Lower bounds from spin-reflection positivity for a C₁₂H₁₂ hydrocarbon with one hexagon in the Pariser–Parr–Pople model

The molecule is C₁₂H₁₂, with the SMILES C=CC1=CC(=C)C=C(C=C)C1=C. Its 12 carbons, numbered in that order, have one π orbital each, and the 12 bonds are 1–2–3–4–5–6, 7–8–9–10, 11–12, 3–11, 5–7 and 8–11. The Hamiltonian is H = −Σ tᵢⱼhᵢⱼ + U Σ nᵢ↑nᵢ↓ + Σ Vᵢⱼ(nᵢ − 1)(nⱼ − 1), where hᵢⱼ = Σσ (c†ᵢσ cⱼσ + h.c.) hops along a bond. The hopping tᵢⱼ is 2.2 eV on 2–3, 3–11, 4–5, 5–7, 8–9 and 8–11, and 2.6 eV on the other bonds, with U = 11.26 eV. The geometry is idealized as flat, with bonds of 1.4 Å, regular rings, radial bonds from the rings and 120° angles in the chains; 1–2–3–11 and 11–8–9–10 are trans. The last sum has each pair of atoms once. At r Å apart, Vᵢⱼ is Ohno's form U/√(1 + (Ur/14.4)²) rounded to 0.01 eV, which at the shortest distances gives 7.59 eV at 1.40 Å, 5.25 eV at 2.425 Å and 4.68 eV at 2.80 Å.

E(M) is the lowest energy of this finite lattice model with 12 π electrons and Sᶻ = M, that is, with total spin at least M. We certify these energies and the spin gap.

Bounds are rounded outwards (lower ones down, upper ones up), unless marked ≈. Differences and percentages come from the printed numbers, and errors marked < are rounded up.

Atoms 1, 3, 5, 8, 10 and 12 form one sublattice, against six in the other, and we start from half the difference, M = 0. Exchange particles and holes for the down spins, with a sign on one sublattice. A state becomes a 924×924 matrix W, indexed by the occupations a of six up electrons and b of six down holes. H acts as L(W) = TW + WT + D∘W, where T is the spinless hopping, ∘ multiplies entries, and D(a, b) = ½Σᵢⱼ Vᵢⱼ(aᵢ − bᵢ)(aⱼ − bⱼ) with Vᵢᵢ = 11.26 eV. Moving one electron from atom 1 to 2 costs D = 11.26 − 7.59 = 3.67 eV. The matrix V has no eigenvalue below 1.60 eV, so the cross term −a·Vb is minus a Gram matrix.

Replacing a Hermitian W by |W| can't raise that term and changes no other, so some lowest state has W₀ ⪰ 0 (Lieb). If W ≻ 0 and L(W) ⪰ eW, then E(0) tr(W₀W) = tr(W₀L(W)) ≥ e tr(W₀W). This matrix form of Barta's bound needs only 924×924 factorizations for 853,776 amplitudes. The Hückel levels are ±5.497, ±3.923, ±3.675, ±2.600, ±1.723 and ±0.870 eV. W = 1 has L(W) = 2T, so the lowest six give e ≈ 2×(−18.288) = −36.576 eV. The best determinant found gives −24.42975 eV and a converged Lanczos vector −26.33635 eV. Errors below are measured from the latter, as shares of the correlation energy between the two, 1.90660 eV.

The matrix exp(−βT) is a projected spin-density-wave state, and multiplying its entries by exp(−gD), a Jastrow factor, keeps it positive (β and g are in 1/eV). With tr W² = 1 and δ = 10⁻⁷ added to the diagonal, the largest e and the Rayleigh quotient bracket E(0) (a dash is below −100):

β | g = 0 | g = 0.02 | g = 0.05 | g = 0.07 | g = 0.1
0.3 | [−35.9, −23.2] | [−28.9, −22.9] | [−28.3, −22.3] | [−28.6, −21.7] | [−29.2, −20.7]
0.5 | [–, −24.8] | [−74, −25.1] | [−29.6, −25.2] | [−27.27, −25.0] | [−28.1, −24.5]
0.7 | [–, −24.8] | [–, −25.42] | [−45, −25.88] | [−29.5, −25.96] | [−28.3, −25.77]
1.5 | [–, −24.2] | [–, −25.0] | [−73, −25.81] | [−54, −26.08] | [−43, −26.17]
3 | [–, −24.0] | [–, −24.8] | [–, −25.69] | [–, −25.99] | [−95, −26.11]
10 | [–, −24.0] | [–, −24.8] | [–, −25.68] | [–, −25.98] | [–, −26.10]

The best lower bound here, at β = 0.5 and g = 0.07, errs by 49%, and the best upper bound, at β = 1.5 and g = 0.1, by 8.7%. The latter state's own lower bound is worse than that of W = 1. Lanczos vectors grown from W = 1 needn't be positive, so δ is tuned for their lower bounds.

steps | least eigenvalue of W | δ | E(0) ≥ | error | E(0) ≤ | error
4 | −0.04 | 0.1 | −31.38 | 265% | −20.164 | 324%
8 | −0.01 | 0.1 | −27.82 | 78% | −25.562 | 41%
12 | −0.009 | 0.1 | −29.80 | 182% | −26.301 | 1.9%
16 | −0.001 | 0.01 | −29.60 | 171% | −26.3348 | 0.081%
24 | −2×10⁻⁵ | 10⁻⁴ | −26.53 | 10% | −26.33634 | 0.00052%
32 | −10⁻⁶ | 3×10⁻⁵ | −26.411 | 3.9% | −26.33635 | <0.0006%

After 79 Lanczos steps, W's eigenvalues begin 0.901, 0.263, 0.155, 0.153 and 0.141, and 20 of the 924 are below 10⁻⁷. With δ = 10⁻⁹ it proves −26.33636 ≤ E(0) ≤ −26.33635 eV, in 6.8 s. Other sectors go the same way.

M | size of W | free electrons | E(M) ≥ | E(M) ≤ | E(M) − E(M − 1)
0 | 924 | −36.576 | −26.3364 | −26.3363 | –
1 | 792 | −34.836 | −24.9140 | −24.9139 | [1.4223, 1.4225]
2 | 495 | −31.390 | −22.1141 | −22.1140 | [2.7998, 2.8000]
3 | 220 | −26.190 | −18.3656 | −18.3655 | [3.7484, 3.7486]
4 | 66 | −18.840 | −13.0731 | −13.0730 | [5.2924, 5.2926]
5 | 12 | −10.994 | −7.3007 | −7.3006 | [5.7723, 5.7725]
6 | 1 | 0.000 | 0.0000 | 0.0000 | [7.3006, 7.3007]

So the ground state is a singlet, and the lowest state of higher spin is 1.4223 to 1.4225 eV above it, against 1.740 eV for free electrons.